The monomer–dimer gas on a three-dimensional net with coordination 2, 4 and 6

The infinite net has sites A, B, C and D in each cell (r₁,r₂,r₃). The bonds are A–C, A–D(0,−1,0), B–B(0,0,1), B–C, B–C(−1,0,0), B–D, B–D(0,−1,0), C–D and their translates, where a bare letter means cell 0. Dimers cover bonds, no two sharing a site, with activity z = 1/2. Bound the pressure p = lim (ln Z)/N per site.

Bounds are rounded outwards (lower ones down, upper ones up). Gaps and percentages come from the printed numbers.

By Heilmann–Lieb the matching polynomial's roots are real, with squares x ≤ 4(6 − 1) = 20. So p is the mean of g(x) = ½ ln(1 + (1/2)x), whose derivatives alternate in sign. By Godsil, ⟨xᵏ⟩ counts closed walks of length 2k on the tree of self-avoiding paths.

From A, the paths of 1, 2, … steps number 2, 6, 26, 92, 306, and the closed walks of 2, 4, … steps 2, 2² + 2×3 = 10, 2³ + 2×2×6 + 2×3² + 26 = 76, then 720 and 7710.
From B, the paths of 1, 2, … steps number 6, 22, 68, 218, 724, and the closed walks of 2, 4, … steps 6, 6² + 2×5 + 4×3 = 58, 6³ + 2×6×22 + 2×5² + 4×3² + 68 = 634, then 7376 and 89276.
From C, the paths of 1, 2, … steps number 4, 14, 50, 166, 534, and the closed walks of 2, 4, … steps 4, 4² + 1 + 2×5 + 3 = 30, 4³ + 2×4×14 + 1² + 2×5² + 3² + 50 = 286, then 3084 and 35696.
From D, the paths of 1, 2, … steps number 4, 14, 50, 166, 532, and the closed walks of 2, 4, … steps 4, 4² + 1 + 2×5 + 3 = 30, 4³ + 2×4×14 + 1² + 2×5² + 3² + 50 = 286, then 3084 and 35694.
With one ring of 3 bonds per cell, the mean first departs from that on the tree of all non-reversing paths at k = 3: 322 − 6×1/4 = 641/2.

For k = 0, 1, …, the moments mₖ = ⟨xᵏ⟩ begin 1, 4, 32, 641/2, 3566, 42094, 1031839/2, 12979905/2. The means of (20 − x)xᵏ begin 16, 48, 639/2, 2844, 29226, 651921/2.

A Gauss, Radau or Lobatto rule replaces the spectrum by a few weighted nodes with the same moments up to order K, fixing none, one or both ends of x's range as nodes. The others are the roots of a polynomial that is orthogonal under the weight which vanishes at those ends. The rule integrates a Hermite interpolant of g, whose remainder has one sign, so rules with a node at 0 give lower bounds and the others upper bounds.
K = 1: Lobatto gives (4/5) g(0) + (1/5) g(20), so p ≥ 0.239.
   Gauss gives g(4), so p ≤ 0.550.
K = 2: Radau gives (1/2) g(0) + (1/2) g(8), so p ≥ 0.402.
   Radau gives (16/17) g(3) + (1/17) g(20) ≈ 0.431 + 0.071, so p ≤ 0.502.
K = 3: Lobatto gives (156/355) g(0) + 0.5404 g(213/32) + (43/2135) g(20) ≈ 0 + 0.396 + 0.024, so p ≥ 0.420.
   Gauss, from the roots of 32x² − 385x + 516, gives 0.7250 g(1.536) + 0.2750 g(10.49) ≈ 0.207 + 0.252, so p ≤ 0.459.
K = 4: Radau, from the roots of 344x² − 5344x + 15189, gives 0.3174 g(0) + 0.5032 g(3.745) + 0.1794 g(11.79) ≈ 0 + 0.265 + 0.173, so p ≥ 0.438.
   Radau, from the roots of 1248x² − 13408x + 15303, gives 0.6768 g(1.298) + 0.31665 g(9.4454) + 0.006523 g(20) ≈ 0.1693 + 0.2762 + 0.0078, so p ≤ 0.454.
K = 5: Lobatto, from the roots of 15303x² − 219640x + 555276, gives 0.2909 g(0) + 0.49650 g(3.2757) + 0.21044 g(11.077) + 0.002129 g(20) ≈ 0 + 0.24079 + 0.19757 + 0.00255, so p ≥ 0.4409.
   Gauss, from the roots of 9642x³ − 185968x² + 861032x − 583413, gives 0.5406 g(0.8150) + 0.3325 g(5.910) + 0.1269 g(12.56) ≈ 0.0924 + 0.2286 + 0.1260, so p ≤ 0.4470.
K = 6: Radau, from the roots of 194471x³ − 4459964x² + 28382796x − 43078649, gives 0.23070 g(0) + 0.44168 g(2.213) + 0.23286 g(7.668) + 0.094761 g(13.05) ≈ 0 + 0.1645 + 0.1835 + 0.0956, so p ≥ 0.4436.
   Radau, from the roots of 6462009x³ − 116916456x² + 494137684x − 296359671, gives 0.5075 g(0.7164) + 0.3419 g(5.302) + 0.14990 g(12.074) + 0.0006847 g(20) ≈ 0.07769 + 0.22138 + 0.14624 + 0.00082, so p ≤ 0.4462.

Gaps are relative to the last row's midpoint, p ≈ 0.445, and some odd K are skipped.
K | p ≥ | p ≤ | gap/p
6 | 0.4436 | 0.4462 | 0.58%
7 | 0.4439 | 0.4451 | 0.27%
8 | 0.44445 | 0.44493 | 0.11%
10 | 0.444610 | 0.444701 | 0.020%
12 | 0.444639 | 0.444658 | 0.0043%
14 | 0.4446456 | 0.4446494 | 0.00085%
These rules and 14 exact moments took 4 s. The Mayer series begins 1 − 2 + 641/96 − 1783/64 ≈ −22.18, with growing terms. Over a range of z, K = 8 gives:
z | p ≥ | p ≤
1/8 | 0.178053 | 0.178055
1/4 | 0.290715 | 0.290752
1/2 | 0.44445 | 0.44493
1 | 0.6379 | 0.6411
2 | 0.864 | 0.877
5 | 1.199 | 1.243

The covered share of the sites is ρ = ⟨zx/(1 + zx)⟩. Its derivatives in x alternate too, and the rules without the top node are Padé approximants. These are the first few.
ρ ≤ 4z/(1 + 4z) ≤ 0.6667
ρ ≥ 4z/(1 + 8z) = 0.4000
ρ ≤ (128z + 516z²)/(32 + 385z + 516z²) ≤ 0.5460
ρ ≥ (1376z + 10368z²)/(344 + 5344z + 15189z²) ≥ 0.4814
ρ ≤ (38568z + 435328z² + 583413z³)/(9642 + 185968z + 861032z² + 583413z³) ≤ 0.5145
K = 14 gives 0.504125 ≤ ρ ≤ 0.504165. The Bethe approximation, which ignores rings, gives p ≈ 0.44503, and that lies 0.086% of p above the upper bound.